A quantum dot of 22 unit cubes in four layers

Layer 1:
· · · A ·
· B C D E
F · · · ·
G · · · ·

Layer 2:
· · H I ·
· J K L ·
M N · · ·
O · · · ·

Layer 3:
· · · · ·
P Q · R ·
S T · · ·
· · · · ·

Layer 4:
· · · · ·
U V · · ·
· · · · ·
· · · · ·

Layers are stacked along z, with x to the right and y up the page. Bound the lowest eigenvalue λ of the continuum −∇² in the union of A to V, with ψ = 0 on its surface. Is the seven-point finite-difference eigenvalue a bound here?

Bounds are rounded outwards (lower ones down, upper ones up). Gaps come from the printed bounds.

Enlarging the dot lowers λ, so the enclosing 5×4×4 box gives λ ≥ π²(1/25 + 1/16 + 1/16) ≥ 1.628. The ball of the same volume 22, with a radius just under 1.7383, lies lower too (Faber–Krahn), so λ ≥ π²/1.7383² ≥ 3.266. Along a wall-to-wall chord of length ℓ, the kinetic energy is at least π²/ℓ² per unit probability. Summed over the axis-parallel chords through a point, 1/ℓ² is 1/16 + 1/9 + 1/4 = 61/144 in D and J; 1/9 + 1/9 + 1/4 = 17/36 in L; 1/16 + 1/4 + 1/4 = 9/16 in Q; 1/9 + 1/4 + 1/4 = 11/18 in K, M and S; 1/4 + 1/4 + 1/4 = 3/4 in I, N, P and T; 1/16 + 1/16 + 1 = 9/8 in B; and no less in A, C, E, F, G, H, O, R, U and V. So λ ≥ 61π²/144 ≥ 4.180.

A plane section, which costs at least its own lowest level (certified separately), can replace two of the chords. Each cube then pays for its section and for the chord normal to it.

normal | sections and their lower bounds | a cheapest cube | λ ≥
x | BJNQTV 4.48; FGMOPSU 4.66; ADILR 4.69; CHK 9.58; E 19.73 | B: 4.48 + π²/16 | 5.09
y | BCDEJKLPQRUV 3.32; FMNST 4.69; AHI 9.58; GO 12.33 | D: 3.32 + π²/4 | 5.78
z | HIJKLMNO 4.66; PQST 4.93; ABCDE 8.03; FG, UV 12.33; R 19.73 | J: 4.66 + π²/16 | 5.27

The inscribed 3×1×2 box BCDJKL gives λ ≤ 49π²/36 ≤ 13.44. A better trial state mixes the normalized ground states of four boxes, each extended by zero: u₁ on JNQT (1×2×2, level 14.81), u₂ on MNST (2×1×2, level 14.81), u₃ on PQST (2×2×1, level 14.81) and u₄ on PQUV (2×1×2, level 14.81). Where they overlap, (∫uᵢuⱼ, ∫∇uᵢ·∇uⱼ) is (0.360, 2.67) for u₁u₂, u₁u₃, u₂u₃ and u₃u₄; (0.114, 0.283) for u₁u₄. These are rounded to the safe side, and ψ = 9u₁ + 8u₂ + 10u₃ + 7u₄ has ∫ψ² ≥ 533.004 and ∫|∇ψ|² ≤ 6055.878, so λ ≤ 11.37.

Hersch's method gives each shared face its own number p, and adds p∫ψ² over that face to the energy on one side and −p∫ψ² on the other, which changes nothing in total. Each cube then separates into intervals with these Robin coefficients at their ends (∞ at walls), and λ is at least the lowest cube's level. The table gives each interval's two coefficients and its ground state, with rounded constants and coordinates measured within the cube, and adds up the exact levels, each rounded down.

cube | x ends: ground state | y | z | level ≥
A | (∞, ∞): sin(πx) | (−1.3, ∞): sinh(0.978(1−y)) | (∞, −1.3): sinh(0.978z) | 9.86 − 0.96 − 0.96 = 7.94
B | (∞, −0.1): sin(1.50x) | (∞, ∞): sin(πy) | (∞, −2.1): sinh(2.03z) | 2.26 + 9.86 − 4.12 = 8.00
C | (0.1, 0.1): cos(0.444x − 0.22) | (∞, ∞): sin(πy) | (∞, −1.6): sinh(1.43z) | 0.19 + 9.86 − 2.04 = 8.01
D | (−0.1, 3.4): sin(1.16(1−x) + 0.33) | (∞, 1.3): sin(2.12y) | (∞, −0.2): sin(1.43z) | 1.33 + 4.49 + 2.05 = 7.87
E | (−3.4, ∞): sinh(3.39(1−x)) | (∞, ∞): sin(πy) | (∞, ∞): sin(πz) | −11.51 + 9.86 + 9.86 = 8.21
F | (∞, ∞): sin(πx) | (0.5, ∞): sin(1.84(1−y)) | (∞, −2.3): sinh(2.25z) | 9.86 + 3.37 − 5.06 = 8.17
G | (∞, ∞): sin(πx) | (∞, −0.5): sin(1.17y) | (∞, −1.9): sinh(1.80z) | 9.86 + 1.35 − 3.24 = 7.97
H | (∞, 0.1): sin(1.63x) | (−2.2, ∞): sinh(2.14(1−y)) | (∞, ∞): sin(πz) | 2.66 − 4.58 + 9.86 = 7.94
I | (−0.1, ∞): sin(1.50(1−x)) | (−0.6, ∞): sin(1.05(1−y)) | (1.3, ∞): sin(2.12(1−z)) | 2.26 + 1.10 + 4.49 = 7.85
J | (∞, 1.4): sin(2.15x) | (0, ∞): cos(πy/2) | (2.1, −0.2): sin(0.940z + 0.42) | 4.61 + 2.46 + 0.88 = 7.95
K | (−1.4, −0.1): cosh(1.55(1−x) − 0.065) | (∞, 2.2): sin(2.33y) | (1.6, ∞): sin(2.20(1−z)) | −2.41 + 5.41 + 4.83 = 7.83
L | (0.1, ∞): sin(1.63(1−x)) | (∞, 0.6): sin(1.88y) | (0.2, 3.4): sin(1.34(1−z) + 0.38) | 2.66 + 3.53 + 1.80 = 7.99
M | (∞, −0.4): sin(1.26x) | (2.7, ∞): sin(2.41(1−y)) | (2.3, −0.4): sin(0.768z + 0.32) | 1.59 + 5.81 + 0.59 = 7.99
N | (0.4, ∞): sin(1.79(1−x)) | (∞, 0): sin(πy/2) | (∞, −0.1): sin(1.50z) | 3.20 + 2.46 + 2.26 = 7.92
O | (∞, ∞): sin(πx) | (∞, −2.7): sinh(2.67y) | (1.9, ∞): sin(2.27(1−z)) | 9.86 − 7.16 + 5.14 = 7.84
P | (∞, −0.8): sin(0.759x) | (−0.2, ∞): sin(1.43(1−y)) | (∞, 2.2): sin(2.33z) | 0.57 + 2.05 + 5.41 = 8.03
Q | (0.8, ∞): sin(1.96(1−x)) | (0.1, ∞): sin(1.63(1−y)) | (0.2, 2): sin(1.20(1−z) + 0.54) | 3.83 + 2.66 + 1.43 = 7.92
R | (∞, ∞): sin(πx) | (∞, ∞): sin(πy) | (−3.4, ∞): sinh(3.39(1−z)) | 9.86 + 9.86 − 11.51 = 8.21
S | (∞, −0.3): sin(1.35x) | (∞, 0.2): sin(1.69y) | (0.4, ∞): sin(1.79(1−z)) | 1.82 + 2.85 + 3.20 = 7.87
T | (0.3, ∞): sin(1.74(1−x)) | (∞, −0.1): sin(1.50y) | (0.1, ∞): sin(1.63(1−z)) | 3.03 + 2.26 + 2.66 = 7.95
U | (∞, 0.3): sin(1.74x) | (∞, ∞): sin(πy) | (−2.2, ∞): sinh(2.14(1−z)) | 3.03 + 9.86 − 4.58 = 8.31
V | (−0.3, ∞): sin(1.35(1−x)) | (∞, ∞): sin(πy) | (−2, ∞): sinh(1.92(1−z)) | 1.82 + 9.86 − 3.67 = 8.01

Hence λ ≥ 7.83, set by K, which beats the planes' 5.78. Subdividing tightens this. Each row below uses the optimal p on its grid for the lower bound, and Rayleigh–Ritz with piecewise triquadratic functions for the upper one. Graded parts grow as 1:3:5 from both ends.

parts per side | numbers p | functions | lower | upper | gap/upper | time
1 | 30 | 61 | 7.95 | 10.01 | 21% | 10 ms
2 equal | 384 | 891 | 8.74 | 9.78 | 11% | 70 ms
4 equal | 3648 | 9079 | 9.19 | 9.68 | 5.1% | 0.9 s
4 graded | 3648 | 9079 | 9.30 | 9.65 | 3.6% | 0.9 s
6 graded | 12960 | 33011 | 9.45 | 9.63 | 1.9% | 7.8 s

On a box, the seven-point Laplacian always underestimates λ. On this region it gives, in floating point:

spacing | inner points | eigenvalue | verdict
1/2 | 61 | 9.99 | too high
1/3 | 314 | 10.06 | too high
1/4 | 891 | 9.99 | too high
1/6 | 3545 | 9.87 | too high
1/8 | 9079 | 9.81 | too high

So it is not a lower bound here.